Bounds on the lowest ²Σu⁺ and ⁴Σu⁺ levels of C₂⁹⁺ at R = 1.5 bohr

Three electrons move in the continuum around fixed nuclei: C(1) and C(2) are a distance R apart, where R = 1.5. In atomic units Ĥ = h₁ + h₂ + h₃ + 1/r₁₂ + 1/r₁₃ + 1/r₂₃, with h = −∇²/2 − 6/r_C(1) − 6/r_C(2). Energies omit the nuclear repulsion, 36/1.5 = 24. The point group is D∞h, of whose rotations about the z axis only multiples of 45° are used to sort the states. In each of the sectors ²Σu⁺ (transforming like z) and ⁴Σu⁺, the levels are E₀ ≤ E₁ ≤ …, with each multiplet counted once. Enclose E₀.

Bounds are rounded outwards (lower ones and ρ down, upper ones up). Percentage gaps come from the printed numbers.

The simplest bound unites the centres. With the hydrogen-like g_A = −∇²/2 − 12/r_A, h = (1/2)g_C(1) + (1/2)g_C(2), so dropping the repulsion and filling each g's shells gives at least −162 for doublets (1s² 2s) and −108 for quartets (1s 2s 2p). The states of h below −4.7 are counted by the eigenvalues above 1 of its Birman–Schwinger kernel. Expanding that in 1300 Sturmians, with a bound on the rest, shows that eigenvalue number 18 is at most 0.954, so there are only 17: 4×σg + 3×σu + 3×πu + πg + δg. Gaussian orbitals |i⟩ approximate those, and πg + 2×σg + 2×σu + πu more, marked °, allow for correlation. Bounds on their residuals prove h ≥ Σ eᵢ|i⟩⟨i| − 4.7(1 − P), where P projects on all 25. These are the main ones used below, with their radius about the centre of charge and their e:

orbital | √⟨r²⟩ | e
1σg | 0.793 | −22.044
1σu | 0.797 | −21.985
2σg | 0.697 | −10.301
1πu | 0.983 | −8.821
1πg | 1.1 | −7.729
3σg | 1.4 | −7.647
2σu | 1.4 | −7.423
1δg | 1.4 | −5.539
4σg | 1.6 | −5.341
5σg° | 1.2 | −3.295

Without repulsion a configuration has its bare energy, the sum of its e. Bazley's projection restores part of the repulsion: by Cauchy–Schwarz, 1/r₁₂ is at least the operator that is (Q r₁₂ Q)⁻¹ on a set Q of orbital pairs and 0 elsewhere. One use of it is to split Ĥ into pairs, as half the sum of hᵢ + hⱼ + 2/rᵢⱼ. Each term is then above −42.682 (³Σu⁺) as a triplet and −42.683 (¹Σg⁺) as a singlet. That gives (3/4)(−42.682 − 42.683) ≥ −64.024 for doublets, which have on average 3/2 pairs of each kind, and (3/2)(−42.682) ≥ −64.023 for quartets, whose three pairs are all triplets. With the three projected repulsions kept together, a state with an electron outside P is only known to lie above the other two electrons' bound plus that electron's −4.7. That is a ceiling on the bounds, at −43.357 − 4.7 = −48.057 for doublets and −43.355 − 4.7 = −48.055 for quartets. With all pairs in Q, the sectors with the lowest bounds are:

sector | lowest configuration | bare | configurations | E₀ ≥
²Σu⁺ | (1σg)² 1σu | −22.044 − 22.044 − 21.985 = −66.073 | 437 | −61.534
²Σg⁺ | 1σg (1σu)² | −22.044 − 21.985 − 21.985 = −66.014 | 446 | −61.454
²Πu | (1σg)² 1πu | −22.044 − 22.044 − 8.821 = −52.909 | 552 | −50.165
²Πg | 1σg 1σu 1πu | −22.044 − 21.985 − 8.821 = −52.850 | 534 | −50.111
²Δg | (1σg)² 1δg | −22.044 − 22.044 − 5.539 = −49.627 | 302 | ceiling
⁴Σu⁺ | 1σg 1σu 2σg | −22.044 − 21.985 − 10.301 = −54.330 | 176 | −51.385
⁴Πg | 1σg 1σu 1πu | −22.044 − 21.985 − 8.821 = −52.850 | 250 | −50.187
⁴Πu | 1σg 1σu 1πg | −22.044 − 21.985 − 7.729 = −51.758 | 242 | −49.114
⁴Σg⁺ | 1σg 1σu 2σu | −22.044 − 21.985 − 7.423 = −51.452 | 169 | −49.069
⁴Δu | 1σg 1σu 1δg | −22.044 − 21.985 − 5.539 = −49.568 | 129 | ceiling

The next bare energies in ²Σu⁺ are 1σg 1σu 2σg at −54.330, 1σg 1σu 3σg at −51.676 and (1σg)² 2σu at −51.511. The next bare energies in ⁴Σu⁺ are 1σg 1σu 3σg at −51.676, 1σg 1σu 4σg at −49.370 and 1σg 1σu 5σg° at −47.324. With Q limited to pairs of the lowest orbitals (9.3 s in all), the ceiling and the first two levels' bounds are:

orbitals | ²Σu⁺ ceiling | E₀ ≥ | E₁ ≥ | ⁴Σu⁺ ceiling | E₀ ≥ | E₁ ≥
2 | −48.072 | −62.019 | −53.673 | −48.071 | −53.673 | −51.019
3 | −48.068 | −61.987 | −51.583 | −48.066 | −51.655 | −51.014
5 | −48.068 | −61.985 | −51.579 | −48.066 | −51.655 | −51.014
8 | −48.065 | −61.954 | −51.570 | −48.063 | −51.646 | −49.625
12 | −48.063 | −61.892 | −51.398 | −48.061 | −51.511 | −49.395
17 | −48.062 | −61.880 | −51.377 | −48.061 | −51.493 | −49.391
21 | −48.057 | −61.797 | −51.329 | −48.056 | −51.447 | −49.308
25 | −48.057 | −61.534 | −51.203 | −48.055 | −51.385 | −49.283

For a normalized ψ of K symmetrized correlated Gaussians, λ = ⟨Ĥ⟩ is an upper bound and r = (Ĥ − λ)ψ is the residual. If λ < ρ ≤ E₁, then (Ĥ − E₀)(Ĥ − ρ) ≥ 0, which gives Temple's E₀ ≥ λ − ‖r‖²/(ρ − λ). Even with half its kinetic energy, h is certified to stay above −48. So with T the electrons' kinetic energy and any s > 0, Ĥ + c ≥ (T + s)/2 for c = 144 + s/2. Dividing the product by Ĥ + c discounts the residual's short wavelengths, and gives the weighted bound E₀ ≥ λ − μ(ρ + c)/(ρ − λ) for a certified μ ≥ 2⟨r|(T + s)⁻¹|r⟩. Both norms are rounded up far enough to cover the rounding of λ.

²Σu⁺ has ρ = −51.21, s = 50 and c = 169:

K | λ | ‖r‖² | μ | Temple's bound | weighted bound | seconds
4 | −60.181 | 810 | 1.58 | −150.5 | −80.927 | 0.08
8 | −60.905 | 582 | 0.469 | −121.0 | −66.604 | 0.2
16 | −61.103 | 334 | 0.0939 | −94.9 | −62.222 | 0.5
32 | −61.139 | 143 | 0.0145 | −75.6 | −61.312 | 1.7
64 | −61.1451 | 64.2 | 0.00237 | −67.61 | −61.1732 | 6.9
128 | −61.14602 | 29.2 | 0.000300 | −64.09 | −61.14958 | 25
256 | −61.146127 | 15.8 | 4.87×10⁻⁵ | −62.74 | −61.146705 | 110

In the last row ρ − λ = 9.936127, so the weighted bound subtracts 4.87×10⁻⁵·117.79/9.936127 ≤ 0.000578.

⁴Σu⁺ has ρ = −49.29, s = 50 and c = 169:

K | λ | ‖r‖² | μ | Temple's bound | weighted bound | seconds
4 | −50.845 | 489 | 0.651 | −365.4 | −100.962 | 0.1
8 | −51.175 | 348 | 0.215 | −235.8 | −64.829 | 0.2
16 | −51.291 | 182 | 0.0745 | −142.3 | −55.748 | 0.6
32 | −51.331 | 114 | 0.0220 | −107.2 | −52.622 | 2.1
64 | −51.340 | 50.8 | 0.00355 | −76.2 | −51.548 | 7.2
128 | −51.3422 | 27.5 | 0.000539 | −64.8 | −51.3737 | 28
256 | −51.34247 | 15.3 | 0.000125 | −58.80 | −51.34977 | 110

In the last row ρ − λ = 2.05247, so the weighted bound subtracts 0.000125·119.71/2.05247 ≤ 0.00730.

Here are the lower bounds together. In brackets is each one's gap to the best upper bound, relative to the ionization energy (the ion's ground energy, from a separate trial function, less this level's upper bound: −43.353 + 61.146 = 17.793 for ²Σu⁺) and the mean electron repulsion (2.933 for ⁴Σu⁺).

method | ²Σu⁺ | ⁴Σu⁺
united centres | −162 (567%) | −108 (1932%)
bare | −66.073 (28%) | −54.330 (102%)
pairs | −64.024 (16%) | −64.023 (432%)
Bazley, 25 orbitals | −61.534 (2.2%) | −51.385 (1.5%)
Temple | −62.74 (9.0%) | −58.80 (254%)
weighted | −61.146705 (0.0032%) | −51.34977 (0.25%)
E₀ ∈ | [−61.146705, −61.146127] | [−51.34977, −51.34247]

⁴Σu⁺ − ²Σu⁺ is in [9.796357, 9.804235], and the first row whose bound on ⁴Σu⁺ proves that order is "bare". Adding 24 for the centres puts ²Σu⁺ above −37.147, at least 13.200 above separated ground-state C⁴⁺ + C⁵⁺ (at most −(6 − 5/16)² − 18 ≤ −50.347, by a screened 1s² trial function). With only ²Σg⁺ ≥ −61.454 from Bazley's projection, this does not prove ²Σu⁺ to be the lowest doublet. The lowest quartet is ⁴Σu⁺, as the same methods give ⁴Πg ≥ −50.187, ⁴Πu ≥ −49.114, ⁴Σg⁺ ≥ −49.069 and at least −48.055 in every other sector. The last trial functions have these means, which are not bounds (Σ runs over the electrons or their pairs, and equivalent centres are averaged):

state | kinetic energy | r₁₂ | Σ1/rᵢⱼ | Σ1/r_C(1)
²Σu⁺ | 50.054 | 1.15 | 4.765 | 9.664
⁴Σu⁺ | 41.246 | 1.20 | 2.933 | 7.960